Limits on short-range order in an alloy on the lattice of corner-sharing octahedra

The infinite lattice of corner-sharing octahedra consists of the integer points (x, y, z) with exactly one odd coordinate, with metric R² = x² + y² + z². A fraction θ of the sites hold solute atoms (n = 1), and the rest host atoms (n = 0). Each symmetry class of pairs has a mean P = ⟨nᵢnⱼ⟩ and a Warren–Cowley parameter α = (P − θ²)/(θ − θ²).

class | R² | example | pairs per site
1 | 2 | (1,0,0) to (0,1,0) | 4
2′ | 4 | (−1,0,0) to (1,0,0), ends share 4 class-1 neighbours | 1
3 | 6 | (2,1,0) to (0,0,1) | 8

Bound α₃ from both sides, over all arrangements with (θ, α₁, α₂′) = (1/5, −0.15, 0.5), (1/2, 0.2, −0.5), (1/4, 0.5, 0.25), (1/5, −0.25, 0.2) or (1/2, −0.25, 0.1).

An inequality that holds in every state of a small cluster can be averaged over all the cluster's symmetry images. That makes it a linear constraint on the moments (θ, P₁, P₂′, P₃) in any configuration, periodic or not. Below, a, b, c, … are the values on a cluster's sites, in order, and brackets give the classes of their pairs. Coexisting domains of periodic structures attain any weighted mean of their moments.

For (1/5, −0.15, 0.5), P = (1 + 4α)/25.
Trivially P₁ ≥ 0, so α₁ ≥ −1/4. Let I be the pure host, with moments (0, 0, 0, 0). Let II be solute atoms only at (0,0,−1), (2,1,0), (0,3,0), (0,0,1), (1,2,2), (3,2,2), with periods (4,0,0), (2,4,0), (2,0,4) (24-site cell, space group I4/mcm), with moments (1/4, 0, 1/6, 1/8). The mixture (1/5) I + (4/5) II attains it.
On the pair a (1,0,0), b (0,1,0) [in class 1], L₁ = ⟨b(1−a)⟩ = θ − P₁ ≥ 0.
P₁ = θ − L₁ ≤ 1/5, so α₁ ≤ 1. Let III be the pure solute, with moments (1, 1, 1, 1). The mixture (4/5) I + (1/5) III attains it.

Now fix α₁ = −0.15, so that P₁ = 2/125.
On the regular octahedron a (0,0,−1), b (0,−1,0), c (−1,0,0), d (1,0,0), e (0,1,0), f (0,0,1) [ab, ac, ad, ae, bc, bd, bf, ce, cf, de, df, ef in class 1; af, be, cd in 2′], the integer N = a+b+c+d+e+f has ⟨N⟩ = 6θ and ⟨N²⟩ = 6θ + 24P₁ + 6P₂′, so (N−1)(N−2) ≥ 0 gives L₂ = 1 − 6θ + 12P₁ + 3P₂′ ≥ 0.
P₂′ = (6θ + L₂ − 1 − 12P₁)/3 ≥ 1/375, so α₂′ ≥ −7/30. Let IV be solute atoms only at (0,1,0), with periods (2,2,0), (2,0,2), (0,2,2) (6-site cell, space group I4/mmm), with moments (1/6, 0, 0, 0). Let V be solute atoms only where x ≡ 1 mod 2 (3-site cell, space group P4/mmm), with moments (1/3, 0, 1/3, 0). Let VI be solute atoms only at (1,0,0), (0,1,0), with periods (2,2,0), (2,0,2), (0,2,2) (6-site cell, space group Imma), with moments (1/3, 1/12, 0, 1/12). The mixture (4/5) IV + (1/125) V + (24/125) VI attains it.
On (−1,0,0), (1,0,0) [in class 2′], L₃ = ⟨b(1−a)⟩ = θ − P₂′ ≥ 0.
P₂′ = θ − L₃ ≤ 1/5, so α₂′ ≤ 1. The mixture (54/125) I + (69/125) V + (2/125) III attains it.

Now fix α₂′ = 0.5, so that P₁ = 2/125 and P₂′ = 3/25.
Trivially P₃ ≥ 0, so α₃ ≥ −1/4. Let VII be solute atoms only where z ≡ 0 mod 4 (6-site cell, space group P4/mmm), with moments (1/3, 1/6, 1/3, 0). The mixture (4/25) I + (12/25) IV + (33/125) V + (12/125) VII attains it.
On (2,1,0), (1,2,0), (0,0,1) [ab in 1; ac, bc in 3], (a+b−c)(a+b−c−1) ≥ 0 gives L₄ = θ + P₁ − 2P₃ ≥ 0.
P₃ = (θ + P₁ − L₄)/2 ≤ 27/250, so α₃ ≤ 17/40. Let VIII be solute atoms only at (0,1,−2), (3,0,0), (1,2,0), (0,0,1), (0,1,2), (2,1,2), (0,2,3), (1,0,4), with periods (4,0,0), (0,4,0), (2,2,4) (24-site cell, space group C2/c), with moments (1/3, 1/24, 1/6, 17/96). Let IX be solute atoms only where 2x + z ≡ 0, 1 mod 4 (6-site cell, space group P-4m2), with moments (1/2, 1/6, 1/3, 1/3). The mixture (79/250) I + (51/125) II + (6/25) VIII + (9/250) IX only reaches 131/320. These bounds on α₃ span 54% of a lone pair's range, −1/4 to 1.

For (1/2, 0.2, −0.5), P = (1 + α)/4, so P₁ = 3/10 and P₂′ = 1/8.
On a (2,0,−1), b (0,−1,0), c (1,0,0), d (0,1,0), e (2,0,1) [ac, bc, cd, ce in 1; ae, bd in 2′; ab, ad, be, de in 3], N = a+b−c+d+e has ⟨N⟩ = 3θ and ⟨N²⟩ = 5θ − 8P₁ + 4P₂′ + 8P₃, so (N−1)(N−2) ≥ 0 gives L₅ = 1 − 2θ − 4P₁ + 2P₂′ + 4P₃ ≥ 0.
P₃ = (2θ + 4P₁ + L₅ − 1 − 2P₂′)/4 ≥ 19/80, so α₃ ≥ −1/20. Let X be solute atoms only where x + y + z ≡ 1 mod 4 (6-site cell, space group R-3m), with moments (1/2, 1/4, 0, 1/4). Let XI be solute atoms only where z ≡ 0, 3 mod 4 (6-site cell, space group P4mm), with moments (1/2, 1/3, 1/3, 1/6). Let XII be solute atoms only where x + y − z ≡ 1, 3 mod 8 (12-site cell, space group R-3m), with moments (1/2, 3/8, 1/4, 1/4). The mixture (11/20) X + (3/20) XI + (3/10) XII attains it.
On a (0,0,−1), b (2,0,−1), c (0,−1,0), d (2,−1,0), e (−1,0,0), f (0,1,0), g (2,1,0), k (1,2,0), l (0,0,1), m (2,0,1), add these lines, whose means follow the arrows:
  2(a + l) + b + m → 6θ
  2gk + ce + ef → 4P₁
  2(al + dg) + bm + cf → 6P₂′
  −(bc + bf + cm + fm) − 2(ad + ag + ak + dl + gl + kl) → −16P₃
  2dk − (be + em) → 0, in a further class 5, with R² = 10
Over 2¹⁰ states the least sum is 0, so L₆ = 3θ + 2P₁ + 3P₂′ − 8P₃ ≥ 0.
P₃ = (3θ + 2P₁ + 3P₂′ − L₆)/8 ≤ 99/320, so α₃ ≤ 19/80. Let XIII be solute atoms only at (1,0,−2), (1,−2,0), (1,0,0), (−2,1,0), (0,1,0), (2,1,0), (4,1,0), (3,2,0), (4,3,0), (1,4,0), (0,5,0), (1,6,0), (0,−4,1), (0,−2,1), (−2,0,1), (0,0,1), (2,0,1), (4,0,1), (0,2,1), (0,6,1), (0,−1,2), (−1,0,2), (2,1,2), (1,0,4), with periods (2,2,4), (−2,4,2), (4,4,−4) (54-site cell, space group P3₁12), with moments (4/9, 1/6, 1/9, 35/144). The mixture (1/10) I + (9/80) XIII + (27/40) X + (9/80) III only reaches 15/64. These bounds on α₃ span 14% of a lone pair's range, −1 to 1.

For (1/4, 0.5, 0.25), P = (1 + 3α)/16, so P₁ = 5/32 and P₂′ = 7/64.
On the sites of L₅, N = a+b−2c+d+e has ⟨N⟩ = 2θ and ⟨N²⟩ = 8θ − 16P₁ + 4P₂′ + 8P₃, so N(N−1) ≥ 0 gives L₇ = 3θ − 8P₁ + 2P₂′ + 4P₃ ≥ 0.
P₃ = (8P₁ + L₇ − 3θ − 2P₂′)/4 ≥ 9/128, so α₃ ≥ 1/24. Let XIV be solute atoms only where x + y − z ≡ 0 mod 3 (9-site cell, space group P-3m1), with moments (1/3, 1/6, 0, 1/12). Let XV be solute atoms only where 2x + 2y − z ≡ 0, 1, 3, 4 mod 12 (18-site cell, space group C2/m), with moments (1/3, 7/36, 1/6, 1/18). The mixture (21/64) I + (3/32) XIV + (27/64) XV + (5/32) XII attains it.
P₃ = (3θ + 2P₁ + 3P₂′ − L₆)/8 ≤ 89/512, so α₃ ≤ 19/32. The mixture (9/16) I + (27/128) XIII + (9/64) X + (11/128) III only reaches 75/128. These bounds on α₃ span 41% of a lone pair's range, −1/3 to 1. They rule out α₃ = 0.

For (1/5, −0.25, 0.2), P = (1 + 4α)/25, so P₁ = 0 and P₂′ = 9/125.
Trivially P₃ ≥ 0, so α₃ ≥ −1/4. The mixture (2/125) I + (96/125) IV + (27/125) V attains it.
On a (0,0,−1), b (2,0,−1), c (0,−1,0), d (2,−1,0), e (−1,0,0), f (1,0,0), g (0,1,0), k (2,1,0), l (1,2,0), m (0,0,1), o (2,0,1), p (1,0,2), add:
  2(k + l + o + p) + g + m → 10θ
  3(kl + op) + 2(ac + ae + ag + ce + cm + eg + em) + af + bf + cf + df + fg + fk + fm + fo + gl + gm + mp → 31P₁
  2(am + cg) + bo + dk → 6P₂′
  −(bg + bl + dm + dp) − 2(ak + al + co + cp + kp + lo) − 3(go + gp + km + lm) → −28P₃
  ab + cd − (fl + fp) → 0, in a further class 2, with R² = 4
  bm + dg − (el + ep) → 0, in a further class 4, with R² = 8
  bp + dl − (ek + eo) → 0, in class 5
Over 2¹² states the least sum is 0, so L₈ = 10θ + 31P₁ + 6P₂′ − 28P₃ ≥ 0.
P₃ = (10θ + 31P₁ + 6P₂′ − L₈)/28 ≤ 76/875, so α₃ ≤ 41/140. Let XVI be solute atoms only where 5x + 3y + z ≡ 1 mod 12 (18-site cell, space group C2/m), with moments (1/6, 0, 0, 1/18). The mixture (2/125) I + (69/125) XVI + (54/125) II only reaches 67/240. These bounds on α₃ span 43% of a lone pair's range, −1/4 to 1.

For (1/2, −0.25, 0.1), P = (1 + α)/4, so P₁ = 3/16 and P₂′ = 11/40.
On the sites of L₅, N = a+b+c+d+e has ⟨N⟩ = 5θ and ⟨N²⟩ = 5θ + 8P₁ + 4P₂′ + 8P₃, so (N−2)(N−3) ≥ 0 gives L₉ = 3 − 10θ + 4P₁ + 2P₂′ + 4P₃ ≥ 0.
P₃ = (10θ + L₉ − 3 − 4P₁ − 2P₂′)/4 ≥ 7/40, so α₃ ≥ −3/10. Let XVII be solute atoms only at (1,0,0), (0,1,0), (0,1,2), with periods (2,2,0), (2,0,2), (0,2,2) (6-site cell, space group Fmmm), with moments (1/2, 1/6, 1/3, 1/6). Let XVIII be solute atoms only where 4x − 4y + z ≡ 0, 1, 2, 3, 9, 10, 11, 12 mod 16 (24-site cell, space group Imma), with moments (1/2, 5/24, 1/4, 1/6). The mixture (3/5) XVII + (3/10) XVIII + (1/10) X attains it.
On a cluster of 13 sites, optimized weights (not listed), checked on all 2¹³ states, give L₁₀ = 1 + 14θ + 18P₁ + 14P₂′ − 46P₃ ≥ 0.
P₃ = (1 + 14θ + 18P₁ + 14P₂′ − L₁₀)/46 ≤ 609/1840, so α₃ ≤ 149/460. Let XIX be host atoms only at (0,1,−2), (1,−2,0), (1,0,0), (5,0,0), (−2,1,0), (0,1,0), (4,1,0), (1,2,0), (2,3,0), (1,4,0), (3,4,0), (0,7,0), (0,−2,1), (−4,0,1), (−2,0,1), (0,0,1), (2,0,1), (0,2,1), (0,4,1), (0,6,1), (0,−1,2), (−1,0,2), (1,2,2), (0,1,4), with periods (2,2,4), (−2,4,2), (4,4,−4) (54-site cell, space group P3₂12), with moments (5/9, 5/18, 2/9, 17/48). The mixture (27/140) XIII + (9/14) IX + (9/56) XIX + (1/280) III only reaches 321/1120. These bounds on α₃ span 31% of a lone pair's range, −1 to 1.

The searches whose results were kept took 3 s.